Is there a bond in the 13oσ state of BeHe⁵⁺?

An electron in ℝ³ has H = −½Δ − 4/r_A − 2/r_B in atomic units, with A and B fixed R apart. In ξ = (r_A+r_B)/R and η = (r_B−r_A)/R, the level that becomes 13o in the united atom, 13oσ, has axial angular momentum m = 0, one node in ξ and 11 nodes in η. With its energy E(R), does W = E + 8/R have a well, or dip under its limit at infinite R?

Bounds are rounded outwards (lower ones down, upper ones up), with distances after "good to" rounded up. The percentage and the limit on t come from the printed numbers, and are rounded down.

The levels 2sσ, 3pσ, … differ only in η nodes and never cross. At large R the first 11 go to A's n = 2 to 9 and B's n = 2 to 4, so 13oσ ends at −2/25 on B (in a tie B's state is lower, as it feels the larger neighbour), with n = 5 and parabolic numbers n₁ = 1, n₂ = 3. There W ≈ −2/25 + 4/R − 30/R² (uncertified), which repels at long range through the charges 4 and 1 of the fragments.

With E = −2p²/R², 2r_Ar_B(H−E) is the sum of X = −∂(ξ²−1)∂ + p²(ξ²−1) − 6Rξ on ξ > 1 and Y = −∂(1−η²)∂ + p²(1−η²) − 2Rη on |η| < 1. X's second eigenvalue α and Y's twelfth β grow with p and cancel at the level, so 13oσ lies above a trial energy exactly when α + β > 0 there. On Laguerre and Legendre series, X and Y are diagonal plus a sum of squares. Dropping the squares beyond a cut gives exact floors under α and β, and zeroing the coefficients beyond it gives ceilings. At R = 107, cuts at N Laguerre and L Legendre terms give:
N | L | W ≥ | W ≤ | above −2/25?
3 | 17 | −0.2859 | −0.0213 | undecided
3 | 19 | −0.2017 | −0.0239 | undecided
3 | 21 | −0.1585 | −0.0300 | undecided
3 | 24 | −0.0901 | −0.0388 | undecided
3 | 27 | −0.0500 | −0.0446 | yes
4 | 27 | −0.0455 | −0.0447 | yes

By the virial theorem the product RE falls as R grows, with slope −⟨−½Δ⟩. So a floor under E at R keeps W ≥ −2/25 inwards as far as (RE + 8)/(−2/25). From R = 200:
E(200) ≥ −0.101, so RW ≥ 200×(−0.101) + 8 = −12.2, good to 153.
E(153) ≥ −0.108, so RW ≥ 153×(−0.108) + 8 = −8.524, good to 107.
E(107) ≥ −0.121, so RW ≥ 107×(−0.121) + 8 = −4.947, good to 62.
E(62) ≥ −0.148, so RW ≥ 62×(−0.148) + 8 = −1.176, good to 15.
E(15) ≥ −0.113, so RW ≥ 15×(−0.113) + 8 = 6.305, which isn't negative.
These 5 steps (70 ms) prove W ≥ −2/25 for all R ≤ 200. They exclude neither a well above −2/25 nor one beyond 200. The 4/R alone would allow steps of 4/(2/25) ≈ 50; the first is 47, and the shortest but the last 45.

At R = 107, E ≤ −0.12015 lies at least 0.0401 under −2/25, which is at least 53.6% of the repulsion 8/107. Multiplying both charges by t and dividing R by t multiplies E by t² and the repulsion by t³, so 13oσ would dip under its limit for t < 0.536.